Relaxation rate of a birth–death process with pairwise autocatalysis

A count n = 0, 1, 2, … rises by one at rate b(n) = 2 + 2n + n(n − 1) (inflow + division + pairwise autocatalysis) and falls by one at rate d(n) = 0.02n(n − 1)(n − 2) + 0.25n(n + 5) (three-body loss + recombination with an excess partner). Bound the generator's gap Δ, with no cut-off on n.

Bounds are rounded outwards (lower ones down, upper ones up), and the constant B in Hardy's inequality is rounded up. Percentages come from the printed bounds.

For any observable f, the differences f(n+1) − f(n) decay under a tridiagonal matrix whose row n is −d(n), a(n) = b(n) + d(n+1), −b(n+1). Constants drop out, so its lowest level is Δ. A positive trial vector with successive ratios v(n) gives Chen's Barta-type bound Δ ≥ inf κ(n), κ = a(n) − d(n)/v(n−1) − b(n+1)v(n).
With v = 1, κ = 0.06n² − 1.56n − 0.5, and runs −0.5, −2, −3.38, −4.64, −5.78, −6.8, −7.7, −8.48, −9.14, −9.68, −10.1, −10.4, −10.58, −10.64, …. Its least value is at n = 13, and gives no bound.

From π(n+1)/π(n) = b(n)/d(n+1), the equilibrium π runs 3.0×10⁻⁷, 4.0×10⁻⁷, 4.5×10⁻⁷, 5.9×10⁻⁷, 8.8×10⁻⁷, 1.4×10⁻⁶, 2.4×10⁻⁶, 4.2×10⁻⁶, 7.4×10⁻⁶, 0.000013, 0.000023, 0.000041, 0.000071, 0.00012, 0.00020, 0.00033, 0.00053, 0.00082, 0.0013, 0.0019, 0.0027, 0.0039, …, with median 37. Hardy's inequality gives Δ ≥ 1/(4B), where B is the largest product of a tail's probability and the resistance Σ1/(πb) between it and the median. From the unrounded π, the largest on each side are 2.976×10⁻⁷ × 2798008 for n ≤ 0 and 0.2400 × 0.07448 for n ≥ 43. So Δ ≥ 1/(4 × 0.833) ≥ 0.300.

To force κ ≥ x, take p(n) = b(n+1)v(n) from the pivots p(n) = a(n) − x − b(n)d(n)/p(n−1):
n | b | d | a | p at x = 0.84, rounded down | at 0.86, up
0 | 2 | 0 | 3.5 | 2.66 | 2.64
1 | 4 | 1.5 | 7.5 | 4.404 | 4.368
2 | 8 | 3.5 | 14.12 | 6.922 | 6.85
3 | 14 | 6.12 | 23.48 | 10.26 | 10.12
4 | 22 | 9.48 | 35.7 | 14.53 | 14.24
5 | 32 | 13.7 | 50.9 | 19.88 | 19.26
6 | 44 | 18.9 | 69.2 | 26.52 | 25.17
7 | 58 | 25.2 | 90.72 | 34.76 | 31.8
8 | 74 | 32.72 | 115.58 | 45.08 | 38.58
9 | 92 | 41.58 | 143.9 | 58.2 | 43.89
10 | 112 | 51.9 | 175.8 | 75.08 | 42.5
11 | 134 | 63.8 | 211.4 | 96.69 | 9.383
12 | 158 | 77.4 | 250.82 | 123.5 | −1053
13 | 184 | 92.82 | 294.18 | 155 | –
14 | 212 | 110.18 | 341.6 | 190 | –
15 | 242 | 129.6 | 393.2 | 227.2 | –
16 | 274 | 151.2 | 449.1 | 265.9 | –
17 | 308 | 175.1 | 509.42 | 305.7 | –
18 | 344 | 201.42 | 574.28 | 346.7 | –
19 | 382 | 230.28 | 643.8 | 389.2 | –
20 | 422 | 261.8 | 718.1 | 433.3 | –
21 | 464 | 296.1 | 797.3 | 479.3 | –
22 | 508 | 333.3 | 881.52 | 527.4 | –
23 | 554 | 373.52 | 970.88 | 577.6 | –
24 | 602 | 416.88 | 1065.5 | 630.1 | –
25 | 652 | 463.5 | 1165.5 | 685 | –
26 | 704 | 513.5 | 1271 | 742.4 | –
27 | 758 | 567 | 1382.12 | 802.3 | –
28 | 814 | 624.12 | 1498.98 | 864.9 | –
29 | 872 | 684.98 | 1621.7 | 930.2 | –
30 | 932 | 749.7 | 1750.4 | 998.4 | –
31 | 994 | 818.4 | 1885.2 | – | –
As p(30) ≥ b(31), continue with v = 1. Then κ(31 + j) − 0.84 ≥ 0.06j² + 2.16j + 7.96 ≥ 0, so Δ ≥ 0.84. The pivot −1053 shows that a finite block has a level at or below 0.86, so Δ ≤ 0.86.

The same two tests, with x optimized:
pivots kept | tail v | Δ ≥ | Δ ≤ | width over the best upper bound | seconds
4 | 1 | none | 1.43 | – | 0.05
9 | 1 | none | 0.897 | – | 0.05
13 | 1 | none | 0.8547 | – | 0.05
18 | 1 | none | 0.84956 | – | 0.05
22 | 1 | none | 0.84915 | – | 0.06
27 | 1 | none | 0.84907 | – | 0.06
31 | 1 | 0.84861 | 0.84905 | 0.052% | 0.07

So 0.84861 ≤ Δ ≤ 0.84905, a width of 0.052% of the upper bound. Hardy reaches 35% of that bound. The test function n has ⟨b⟩/Var n ≈ 1493/53.2, about 33.1 times that bound (uncertified).